The fourth electron miniband of a nonpolar GaN/AlGaN superlattice with ten layers in 19.3 nm

At zero in-plane momentum, an electron's envelope u(z) has H = −(d/dz) p (d/dz) + V, with p = (38.1/m) meV nm² for a relative mass m. These model layers repeat without end:

layer | material | d (nm) | V (meV) | m
1 | Al0.25Ga0.75N | 0.8 | 400 | 0.23
2 | GaN | 3.5 | 0 | 0.2
3 | Al0.25Ga0.75N | 0.5 | 400 | 0.23
4 | GaN | 3.5 | 0 | 0.2
5 | Al0.25Ga0.75N | 1 | 400 | 0.23
6 | GaN | 3 | 0 | 0.2
7 | Al0.25Ga0.75N | 1 | 400 | 0.23
8 | GaN | 3 | 0 | 0.2
9 | Al0.25Ga0.75N | 0.5 | 400 | 0.23
10 | GaN | 2.5 | 0 | 0.2

Enclose miniband 4 for all Bloch vectors, in meV.

All bounds are rounded outwards (lower ones down, upper ones up). Widths, gaps and percentages come from the printed bounds.

A free (Neumann) cut lets u jump, so it can only lower the levels. A hard (Dirichlet) one forces u = 0, and can only raise them. Neither leaves any dependence on the Bloch vector. Cutting all ten interfaces leaves boxes with levels V + p(jπ/d)², from j = 0 if free and j = 1 if hard. Here p ≈ 165.65, 190.5, 165.65, 190.5, 165.65, 190.5, 165.65, 190.5, 165.65, 190.5 and pπ²/d² ≈ 2555, 153.5, 6540, 153.5, 1635, 208.9, 1635, 208.9, 6540, 300.8. Rounded outwards, the free levels start 0, 0, 0, 0, 0 and the hard ones 154, 154, 209, 209, 301.

Cutting through the middles of layers 1, 3, 5, 7 and 9 leaves five wells.

between layers | lowest free levels ≥ | lowest hard levels ≤
1 and 3 | 44.5, 213.0 | 107.6, 430.9
3 and 5 | 47.0, 218.0 | 103.9, 416.1
5 and 7 | 68.1 | 119.8, 480.1
7 and 9 | 56.2, 267.3 | 133.5, 534.6
9 and 1 | 64.6, 333.7 | 185.9

Sorted, these put miniband 4 in [64.6, 133.5] and miniband 5 above 68.1, which doesn't separate them.

Each level is certified by a count. A layer's solution with end values u and w gives ⟨H − E⟩ = a(u² + w²) − 2buw, where q = √(|E − V|/p), a = pq cot qd and b = pq/sin qd (hyperbolic if E < V). Adding these forms gives an exact Schur complement, a cyclic matrix in which neighbouring interfaces couple by −b (the last by +b if u is antiperiodic). So the levels below E number Σ ⌊qd/π⌋, over layers with E > V, plus that matrix's negative pivots (Wittrick–Williams).

By Floquet theory the bottom of miniband 4 is the fourth antiperiodic level. At E = 95.1, with p and q unrounded in the later columns:

layer | E − V | q | qd | a | b
1 | −304.9 | 1.3567 | 1.085 | 282.63 | 171.38
2 | 95.1 | 0.7065 | 2.473 | −170.36 | 217.11
3 | −304.9 | 1.3567 | 0.678 | 380.63 | 307.20
4 | 95.1 | 0.7065 | 2.473 | −170.36 | 217.11
5 | −304.9 | 1.3567 | 1.357 | 256.66 | 123.97
6 | 95.1 | 0.7065 | 2.120 | −82.31 | 157.77
7 | −304.9 | 1.3567 | 1.357 | 256.66 | 123.97
8 | 95.1 | 0.7065 | 2.120 | −82.31 | 157.77
9 | −304.9 | 1.3567 | 0.678 | 380.63 | 307.20
10 | 95.1 | 0.7065 | 1.766 | −26.67 | 137.21

From the interface before layer 1, the diagonal is 255.96, 112.27, 210.27, 210.27, 86.30, 174.35, 174.35, 174.35, 298.32, 353.96 and the corner entry 137.21. These rounded entries have pivots 256, −2.5, 19226, 205, −143, 282, 86.0, −4.4, 5942, 1.9, of the same signs as the exact ones, so the count is 0 + 3 = 3 and the bottom is above 95.1.

The top of miniband 4 is the fourth periodic level. At E = 103.7:

layer | E − V | q | qd | a | b
1 | −296.3 | 1.3374 | 1.070 | 280.64 | 172.26
2 | 103.7 | 0.7378 | 2.582 | −224.55 | 264.91
3 | −296.3 | 1.3374 | 0.669 | 379.28 | 307.84
4 | 103.7 | 0.7378 | 2.582 | −224.55 | 264.91
5 | −296.3 | 1.3374 | 1.337 | 254.34 | 124.93
6 | 103.7 | 0.7378 | 2.213 | −105.22 | 175.57
7 | −296.3 | 1.3374 | 1.337 | 254.34 | 124.93
8 | 103.7 | 0.7378 | 2.213 | −105.22 | 175.57
9 | −296.3 | 1.3374 | 0.669 | 379.28 | 307.84
10 | 103.7 | 0.7378 | 1.845 | −39.46 | 145.99

From the interface before layer 1, the diagonal is 241.18, 56.09, 154.73, 154.73, 29.79, 149.12, 149.12, 149.12, 274.06, 339.82 and the corner entry −145.99. These rounded entries have pivots 241, −66.9, 1203, 76.0, −894, 167, −35.9, 584, 221, −2.8, of the same signs as the exact ones, so the count is 0 + 4 = 4 and the top is below 103.7.

Bisecting on the same count gives the levels for each choice of cut:

cut at | bottom ≥ | top ≤ | excess over the last row's width | time
every interface | 0 | 209 | 2356% | –
every barrier | 64.6 | 133.5 | 710% | 0.9 s
middle of layer 1 only | 94.8 | 105.6 | 27% | 0.2 s on average
middle of layer 2 only | 88.4 | 130.0 | 389% | –
middle of layer 3 only | 93.4 | 104.9 | 35% | –
middle of layer 4 only | 93.1 | 134.3 | 384% | –
middle of layer 5 only | 87.9 | 105.5 | 107% | –
middle of layer 6 only | 93.6 | 133.5 | 369% | –
middle of layer 7 only | 92.3 | 108.9 | 95% | –
middle of layer 8 only | 88.9 | 113.8 | 193% | –
middle of layer 9 only | 90.7 | 122.6 | 275% | –
middle of layer 10 only | 95.0 | 105.5 | 23% | –
no cut | 95.14 | 103.65 | – | 0.1 s

The free cut in layer 5 loses about 7.2 at the bottom. Adding γu² just after it and subtracting γu² just before it changes nothing in the uncut crystal, but makes the bound 93.96 at γ = 290, 95.14 at γ = 590 and 94.57 at γ = 1200 meV nm. These γ are chosen from the uncut crystal's edge state, as about half, once and twice its p(du/dz)/u ≈ 587 there.

With no cut, the bottom is also at most 95.15 and the top at least 103.64, so the width lies in [8.49, 8.51]. Miniband 3 ends in [87.74, 87.75], so the gap below lies in [7.39, 7.41]. Miniband 5 starts in [134.96, 134.97], so the gap above lies in [31.31, 31.33].